Five strictly correlated electrons in a dome-shaped cloud with a dome-shaped core

In continuous three-dimensional space, five electrons have a density ρ that is the sum of a part ∝ (1 − r²/4) for r < 2, holding 0.5, and a part ∝ (1 − r²/100)² for r < 10, holding 4.5. Pairs at distance d repel with w = 1/d. V is the least mean repulsion of any plan, a joint distribution of the 5 positions with density ρ.

Bounds on V are rounded outwards (lower ones down, upper ones up), and percentages come from the printed numbers. Each ⟨1/r⟩_k is rounded up.

A simple plan puts electron k in the k-th concentric shell of unit charge, in a random direction. By Newton's theorem it sees the inner ones as central charges, so V ≤ Σ(k − 1)⟨1/r⟩_k ≤ 1·0.259 + 2·0.192 + 3·0.157 + 4·0.128 ≤ 1.63.

Upper bounds. The mean number N(r) within r is 1, 2, … at r = 3.05, 4.64, 5.83, 7.03. Cut ρ into 2000 thin shells of equal weight, deal them into 400 equally likely configurations, optimize each one's angles and rotate it at random. Placing electrons at N(r) = t, 1 + t, 2 + t, … for 0 < t < 1 gives V ≤ 1.299328, the zigzag t, 2 − t, 2 + t, 4 − t, 4 + t gives 1.286266, and annealing the deal gives 1.284609 (3 s).

Lower bounds. Suppose w ≥ g = u(r) + u(r′) + Σ_{l≤L} K_l(r, r′) P_l(cos θ) at all radii and mutual angles θ, where each kernel K_l is positive semidefinite. Summed over all pairs and self-pairs, its term is a sum of squared multipole moments, which average at least those of ρ (zero for l > 0). So V ≥ 4∫ρu + ½∬ρρK₀ − ½Σ∫ρK_l(r, r). A semidefinite program finds g in 18 radial splines, and interval arithmetic checks it everywhere, lowering it slightly where needed. Gaps to the best plan are relative to its repulsion:
L | unknowns | V ≥ | gap | time | g at r = r′ = 5.3
0 | 171 | 1.069726 | 17% | 6 s | 0.094
1 | 342 | 1.281637 | 0.23% | 6 s | 0.131 + 0.047 cos θ
2 | 513 | 1.284374 | 0.018% | 6 s | 0.137 + 0.055 cos θ + 0.011 P₂
3 | 684 | 1.284376 | 0.018% | 7 s | 0.137 + 0.055 cos θ + 0.011 P₂
4 | 855 | 1.284379 | 0.018% | 7 s | 0.137 + 0.055 cos θ + 0.010 P₂
Terms of g under 0.0005 in size are left out.

So 1.284379 ≤ V ≤ 1.284609. What follows is uncertified.

The bound's derivative approximates the Kantorovich potential v = δV/δρ; a trap −v would balance the repulsion. The last three columns are averages over the best plan, for an electron at r and for the count within r:
r | N(r) | ρ | v − v(8.5) | r² × outward force | distance to nearest neighbour | count's variance
1.1 | 0.20 | 0.031 | 0.387 | 0.04 | 5.6 | 0.16
1.8 | 0.58 | 0.011 | 0.359 | 0.15 | 5.5 | 0.24
3.2 | 1.07 | 0.0038 | 0.281 | 0.63 | 5.6 | 0.09
4 | 1.53 | 0.0033 | 0.232 | 0.99 | 5.6 | 0.40
4.7 | 2.04 | 0.0029 | 0.189 | 1.32 | 5.8 | 0.49
5.3 | 2.54 | 0.0024 | 0.154 | 1.61 | 5.9 | 0.36
5.8 | 2.98 | 0.0021 | 0.126 | 1.85 | 6.1 | 0.13
6.3 | 3.41 | 0.0017 | 0.0991 | 2.06 | 6.6 | 0.25
6.9 | 3.90 | 0.0013 | 0.0691 | 2.29 | 6.6 | 0.14
7.6 | 4.39 | 0.00084 | 0.0370 | 2.53 | 7.0 | 0.24
8.5 | 4.81 | 0.00036 | 0 | 2.79 | 8.2 | 0.15

How closely the rounded series for g follow w at r = r′ = 5.3:
θ | w | L = 1 | L = 2 | L = 4
15° | 0.723 | 0.176 | 0.200 | 0.199
30° | 0.365 | 0.172 | 0.192 | 0.191
45° | 0.247 | 0.164 | 0.179 | 0.178
60° | 0.189 | 0.155 | 0.163 | 0.163
75° | 0.155 | 0.143 | 0.147 | 0.147
90° | 0.133 | 0.131 | 0.132 | 0.132
105° | 0.119 | 0.119 | 0.118 | 0.119
120° | 0.109 | 0.108 | 0.108 | 0.108
150° | 0.098 | 0.090 | 0.096 | 0.096
180° | 0.094 | 0.084 | 0.093 | 0.092

Each program's dual is a relaxed pair distribution. In any plan 5 + 2⟨Σ_{i<j} P_l(cos θ)⟩ is a mean square, but these distributions need to keep it nonnegative only for l ≤ L:
l | L = 1 | L = 2 | L = 4 | plan
1 | 0.2 | 0.2 | 0.3 | 0.3
2 | −2.1 | 0.5 | 0.6 | 0.5
3 | 10 | 7 | 7 | 8
4 | 7 | 8 | 8 | 6
5 | 0.8 | 0.6 | 0.9 | 3
6 | 6 | 7 | 7 | 5

Some of the plan's configurations, as radii and angles from the outermost, with their repulsion before rounding:
7.7 at 0°, 5.7 at 118°, 5.3 at 111°, 5.3 at 111°, 0.86 at 18°: repulsion 1.28
7.7 at 0°, 5.9 at 121°, 5.8 at 119°, 4.3 at 99°, 1.3 at 54°: repulsion 1.28
7.4 at 0°, 7.1 at 142°, 4.6 at 102°, 4.4 at 101°, 1.7 at 69°: repulsion 1.29
8.5 at 0°, 6.5 at 148°, 4.7 at 105°, 3.6 at 90°, 2.2 at 68°: repulsion 1.28
8.9 at 0°, 6.5 at 163°, 4.2 at 96°, 3.4 at 85°, 2.8 at 77°: repulsion 1.29